Conditions for an energy difference from 2-RDM bounds: 6 electrons in 5 orbitals of methylketene with its C2–H8 bond stretched to 2.05 Å

Methylketene (C₃H₄O, SMILES CC=C=O, with its heavy atoms numbered from the left), with its C2–H8 bond stretched from 1.08 to 2.05 Å. Bond lengths in Å: C2–C3 1.29. We keep 6 electrons in 5 atom-centred combinations of RHF/cc-pVDZ orbitals, and freeze the other 24. They are 1 = p(O), 2 = sp(C2→H8), 3 = s(H8), 4 = p(C2), 5 = p(C3).

H = Σ h_pq E_pq + ½ Σ (pq|rs)(E_pq E_rs − δ_qr E_ps), where E_pq = a_p†a_q + b_p†b_q, and a and b annihilate up and down electrons. Our bounds are for this finite model, defined by these rounded integrals, with h_pq = h_qp, (pq|rs) = (qp|rs) = (rs|pq) and all others zero. All energies are in millihartree.
h11 = −2133, h22 = −2091, h33 = −1515, h44 = −1964, h55 = −2031, h14 = 20, h15 = −169, h23 = −97, h45 = −144
(11|11) = 820, (11|22) = 203, (11|33) = 144, (11|44) = 212, (11|55) = 384, (22|22) = 647, (22|33) = 312, (22|44) = 545, (22|55) = 326, (33|33) = 617, (33|44) = 251, (33|55) = 192, (44|44) = 611, (44|55) = 352, (55|55) = 653
(14|14) = 1, (15|15) = 6, (23|23) = 8, (24|24) = 45, (25|25) = 3, (34|34) = 1, (35|35) = 1, (45|45) = 7
(11|14) = 12, (11|15) = −2, (11|23) = 1, (11|45) = −14, (22|14) = 10, (22|15) = −9, (22|23) = −19, (22|45) = −9, (33|14) = 2, (33|15) = −2, (33|23) = −14, (33|45) = −2, (44|14) = 10, (44|15) = −11, (44|23) = −20, (44|45) = −5, (55|14) = −4, (55|15) = −1, (55|23) = 1, (55|45) = −11
(12|24) = 2, (12|25) = −1, (14|15) = −1, (14|23) = −1, (14|45) = −1, (15|45) = −2, (23|45) = 1, (24|25) = −3, (24|34) = −1, (24|35) = 1, (25|35) = 1

Let Δ be the energy of the lowest doublet with 5 electrons less that of the lowest singlet with 6, which is an ionization energy within these orbitals. The difference of two lower bounds only estimates Δ. A rigorous window takes each lower bound against the other state's upper bound, so its width is the sum of the two gaps. Which conditions narrow it? The variational 2-RDM (two-electron reduced density matrix) lower bound, or bootstrap, is a semidefinite program. Its unknowns are the one- and two-body moments (expectation values), and it minimizes ⟨H⟩ under conditions that the true state meets. The moments that it finds, the minimizer, need not be those of any state. They can be taken real, and averaged over spin rotations and the changes of orbitals' signs that leave H unchanged. For an open shell, averaging over rotations makes the program smaller but the bound weaker. We start with the sum rules ⟨N⟩ = 6, ⟨E_pq N⟩ = 6⟨E_pq⟩ and ⟨S²⟩ = 0 for the singlet, or ⟨N⟩ = 5, ⟨E_pq N⟩ = 5⟨E_pq⟩ and ⟨S²⟩ = ¾ for the doublet, and with ⟨O†O⟩ ≥ 0 for every O that removes two electrons (the P condition), adds two (Q) or moves one (G). At each step we try further conditions, going on to larger ones, up to a limit, if none gains much. We shortlist them by their results, and from that list keep for both states the cheapest that narrows the window at least nine tenths as much as the best. Where a cost differs between the states we give the larger.

For orbital 1, say, α1 = a1†a1, β1 = b1†b1, α1′ = 1 − α1, n1 = E11, q1 = n1 − 1, S1 is its spin, and s1 projects on single occupation. Numbers are computed in floating point unless they are called proved. Proved bounds are rounded outwards. Unproved energies and gains can be off by 1 in their last digit, as we round them so that they add up. Working uses the printed numbers, an expectation value given without working uses the unrounded moments, and a 0 may be a small number rounded.

The upper bounds come from trial states. Their main configurations are given as the number of electrons in each orbital, with their weights rounded down.
With 6 electrons, the lowest singlet eigenvector is at −7748.818, with 21111 35.9%, 21120 15.6%, 11121 8.9%, 11112 8.6%, 22011 6.7%, 21102 5.5%.
With 5 electrons, the lowest doublet eigenvector is at −7402.353, with 11111 29.4%, 21110 20.0%, 12011 9.2%, 21101 9.0%, 22010 7.6%, 11102 7.4%.
They put Δ at 346.465.

Step 1. P, Q and G leave gaps of 2.668 and 9.428. So the difference of the two lower bounds has an error of −6.760, and the window on Δ has width 12.096.

We look at the singlet. We show a few of the moments, rounded, in units of 10⁻⁴. We mostly pick ones that differ a lot from the trial state's, or that a test below depends on.
moment | meaning | trial state | minimizer
q3 | excess electrons in s(H8) | −127 | −87
s2 | sp(C2→H8) singly occupied | 7505 | 7544
S2·S4 | spin correlation of sp(C2→H8) and p(C2) | 295 | 409
S3·S4 | spin correlation of s(H8) and p(C2) | −324 | −440
S3·S5 | spin correlation of s(H8) and p(C3) | 227 | 308
E51 | an electron from p(O) to p(C3) | 4953 | 4969
E42² | a pair from sp(C2→H8) to p(C2) | −77 | −121
Against the trial state, the minimizer changes the terms of H that move no electrons by −4.82. Among the others, it saves most on moving an electron from p(O) to p(C3) (−0.50), then a pair from sp(C2→H8) to p(C2) (−0.20).

To find the numbered tests, we scan thousands of simple inequalities at the minimizer, and pick a few that it breaks, favouring short ones with a large estimated gain.

(1) X = q2 + q3, the electrons in sp(C2→H8) and s(H8) less 2, takes integer values, so X² ≥ X.
⟨X⟩ = ⟨q2 + q3⟩ = 128 + (−87) = 41
⟨X²⟩ = ⟨2 − s2 − s3 + 2 q2q3⟩ = 20000 − 7544 − 7541 + 2(−2455) = 5
⟨½X(X − 1)⟩ = ½(5) − ½(41) = −18, which is impossible. The trial state gives 2.9.

We look at the doublet.
moment | meaning | trial state | minimizer
q3q4 | excess electrons in s(H8) times excess electrons in p(C2) | 764 | 877
S1·S5 | spin correlation of p(O) and p(C3) | −2741 | −2852
S2·S4 | spin correlation of sp(C2→H8) and p(C2) | 586 | 817
S4·S5 | spin correlation of p(C2) and p(C3) | −1149 | −1481
E54 | an electron from p(C2) to p(C3) | 5034 | 5153
Against the trial state, the minimizer changes the terms of H that move no electrons by −12.38. Among the others, it saves most on moving an electron from p(C2) to p(C3) (−4.30).

Erdahl's T2 condition is ⟨O†O + OO†⟩ ≥ 0 for any sum O of products of a creator followed by two annihilators. The three-body terms cancel.
(2) This tests the spins and occupations of sp(C2→H8), s(H8) and p(C2) with the T2 operators u = a4†a2a3, v = b4†b2a3 and w = b4†a2b3, writing (u,v) for ⟨u†v + vu†⟩.
(u,u) = ⟨α2α3α4′ + α2′α3′α4⟩ = ⟨α4 + α2α3 − α2α4 − α3α4⟩ = 3843 + 5 − 2456 − 1355 = 37
(v,v) = ⟨β2α3β4′ + β2′α3′β4⟩ = ⟨β4 + β2α3 − β2β4 − α3β4⟩ = 3843 + 3388 − 2456 − 1829 = 2946
(w,w) = ⟨α2β3β4′ + α2′β3′β4⟩ = ⟨β4 + α2β3 − α2β4 − β3β4⟩ = 3843 + 3388 − 1911 − 1355 = 3965
(u,v) = ⟨a2†b4†b2a4⟩ = −545
(u,w) = ⟨a3†b4†b3a4⟩ = 474
(v,w) = ⟨−a2†b3†b2a3⟩ = −3383
For O = 8u + 5v + 3w, (O,O) = 64(37) + 25(2946) + 9(3965) + 80(−545) + 48(474) + 30(−3383) = −10635, which is impossible. The trial state gives 4555. Mixing in 10635/15190 ≈ 70% of the trial state would repair it, so alone it can close at most that much of the gap.

(3) X = α1 + α4 + α5 − 1 takes integer values, so X(X − 1) ≥ 0.
⟨½X(X − 1)⟩ = ⟨1 − α1 − α4 − α5 + α1α4 + α1α5 + α4α5⟩ = 10000 − 7005 − 3843 − 4259 + 2871 + 1432 + 739 = −65, which is impossible. The trial state gives 1.9.

T1 is like T2, but for products of three annihilators. T2′ extends T2 by letting each of its two squares add its own single annihilators, on any of the same orbitals, to O. Braces limit O to some orbitals. Three sets in braces give the orbitals for each of O's three factors. Doublet or quartet limits O to that spin. We can ask that a few orbitals have a positive reduced density matrix, with only the electron numbers and spins that the other orbitals can complete. Its higher moments are new unknowns, shared with any other condition on those orbitals.
A condition's cost is its number of Lagrange multipliers: one for an equation or inequality, and r(r + 1)/2 for each spin block with r rows, which makes 1000 for P, Q and G. Its gain is the rise in the bound when we add it and solve again.
To search for good orbitals for a type of condition, we estimate the gains of many choices for one state, solve with up to three of the most promising, and list the best for that state. Other candidates may just take the orbitals of a numbered test. In all we solve with 15 conditions, and list 9.
condition | cost | singlet's gain | doublet's gain | error | width
(1) alone | 1 | 0.144 | 0.000 | −6.904 | 11.952
(2) alone | 1 | 0.000 | 0.316 | −6.444 | 11.780
(2) with any coefficients | 6 | 0.008 | 0.320 | −6.448 | 11.768
density matrix of {2,3} | 15 | 0.144 | 0.142 | −6.762 | 11.810
T1 on {1,4,5} | 37 | 0.141 | 2.731 | −4.170 | 9.224
T2 on {4,5}†{1}{4,5} | 46 | 0.000 | 0.285 | −6.475 | 11.811
doublet T2 on {1,4,5}†{2,3}{2,3} | 78 | 1.156 | 1.968 | −5.948 | 8.972
T2′ on {1,2} | 81 | 0.000 | 0.000 | −6.760 | 12.096
density matrix of {1,4,5} | 103 | 0.369 | 3.055 | −4.074 | 8.672
We keep doublet T2 on {1,4,5}†{2,3}{2,3}, and the gaps become 1.512 and 7.460.

Step 2. The doublet has the larger gap.
moment | meaning | trial state | minimizer
S1·S3 | spin correlation of p(O) and s(H8) | −180 | −30
S2·S4 | spin correlation of sp(C2→H8) and p(C2) | 586 | 720
S4·S5 | spin correlation of p(C2) and p(C3) | −1149 | −1461
E54 | an electron from p(C2) to p(C3) | 5034 | 5203
E42² | a pair from sp(C2→H8) to p(C2) | −102 | −466

The negative eigenvalues of the whole T1 matrix, over spin orbitals, add up to −1678 in those units, with most weight on products of the orbitals 145 (17%), 234 (11%), 125 (7%) and 445 (6%). Those of T2 add up to −5862, led by 4†15 (4%), 1†15 (4%), 5†45 (4%) and 5†15 (4%).

We solve with 9 conditions, and list 4.
condition | cost | singlet's gain | doublet's gain | error | width
density matrix of {1,2} | 15 | 0.000 | 0.000 | −5.948 | 8.972
T1 on {1,4,5} | 37 | 0.047 | 2.219 | −3.776 | 6.706
T2 on {4,5}†{1}{4,5} | 46 | 0.000 | 0.116 | −5.832 | 8.856
T2′ on {1,2} | 81 | 0.000 | 0.000 | −5.948 | 8.972
We keep T1 on {1,4,5}, and the gaps become 1.465 and 5.241.

Step 3. The doublet has the larger gap.
moment | meaning | trial state | minimizer
s2 | sp(C2→H8) singly occupied | 6892 | 6782
S1·S2 | spin correlation of p(O) and sp(C2→H8) | 171 | 37
S1·S3 | spin correlation of p(O) and s(H8) | −180 | 15
S2·S4 | spin correlation of sp(C2→H8) and p(C2) | 586 | 690
E54 | an electron from p(C2) to p(C3) | 5034 | 5106

(4) This tests the spins and occupations of sp(C2→H8), s(H8) and p(C2) with the T2 operators u = b2†a2a3, v = b3†a2a3 and w = b4†a3a4.
(u,u) = ⟨α2β2′α3 + α2′β2α3′⟩ = ⟨β2 − α2β2 + α2α3 − β2α3⟩ = 6063 − 2672 + 25 − 3370 = 46
(v,v) = ⟨α2α3β3′ + α2′α3′β3⟩ = ⟨β3 + α2α3 − α2β3 − α3β3⟩ = 3883 + 25 − 3370 − 462 = 76
(w,w) = ⟨α3α4β4′ + α3′α4′β4⟩ = ⟨β4 + α3α4 − α3β4 − α4β4⟩ = 3801 + 1319 − 1831 − 202 = 3087
(u,v) = ⟨b3†b2 − b3†b2α2 − b3†b2α3⟩ = 4195 − 2949 − 1238 = 8
(u,w) = ⟨a2†b4†b2a4⟩ = −460
(v,w) = ⟨a4†b3†b4a2⟩ = 102
For O = 6u − v + w, (O,O) = 36(46) + 76 + 3087 − 12(8) + 12(−460) − 2(102) = −1001, which is impossible. The trial state gives 1467.

We solve with 28 conditions, and list 10. From a long list like this one we also drop some at random, but never the best of all for that state.
condition | cost | singlet's gain | doublet's gain | error | width
(4) with any coefficients | 6 | 0.019 | 0.159 | −3.636 | 6.528
T1 on {2,3,4} | 37 | 0.052 | 0.386 | −3.442 | 6.268
T2 on {2,3}†{4}{2,3} | 46 | 0.000 | 0.203 | −3.573 | 6.503
T2 on {2,3,4}†{3}{2,4} | 99 | 0.019 | 0.159 | −3.636 | 6.528
density matrix of {2,3,4} | 103 | 0.707 | 0.990 | −3.493 | 5.009
T1 on {1,2,4,5} | 220 | 0.132 | 0.715 | −3.193 | 5.859
density matrices of {1,2,3}, {1,2,4}, {1,4,5} and {2,3,4} | 412 | 0.990 | 1.646 | −3.120 | 4.070
T2′ on {2,3,4} | 606 | 0.409 | 0.751 | −3.434 | 5.546
T2 on {1,2,3,5}†{1,4,5}{1,4,5} | 744 | 0.023 | 0.722 | −3.077 | 5.961
all of T1 | 875 | 0.830 | 2.794 | −1.812 | 3.082
We keep all of T1, and the gaps become 0.635 and 2.447.

Step 4. The doublet has the larger gap.
moment | meaning | trial state | minimizer
s5 | p(C3) singly occupied | 5580 | 5720
S1·S2 | spin correlation of p(O) and sp(C2→H8) | 171 | 125
S1·S3 | spin correlation of p(O) and s(H8) | −180 | −121
E41 | an electron from p(O) to p(C2) | −657 | −677
E54 | an electron from p(C2) to p(C3) | 5034 | 5050

We solve with 2 conditions, and list 1.
condition | cost | singlet's gain | doublet's gain | error | width
density matrix of {1,2,4,5} | 750 | 0.243 | 1.569 | −0.486 | 1.270
We keep the density matrix of {1,2,4,5}, and the gaps become 0.392 and 0.878.

For comparison, P, Q and G would leave 0.635 and 2.450 with all of T1 at a cost of 875, or 0.040 and 0.327 with all of T2′ at a cost of 10455.

For the member of the multiplet with Sz = S, which S₊ annihilates, instead of the average over rotations, P, Q and G alone would cost 2795 and leave an energy gap of 2.598 for the doublet.

For the conditions that we kept, the Lagrange multipliers write H as a constant plus terms with nonnegative expectation values (a sum-of-squares certificate, too long to print). Rounding them and the trial states, checking in exact arithmetic and rounding the result outwards proves −7749.211 ≤ E(singlet) ≤ −7748.818 and −7403.231 ≤ E(doublet) ≤ −7402.352.
So 345.587 ≤ Δ ≤ 346.859.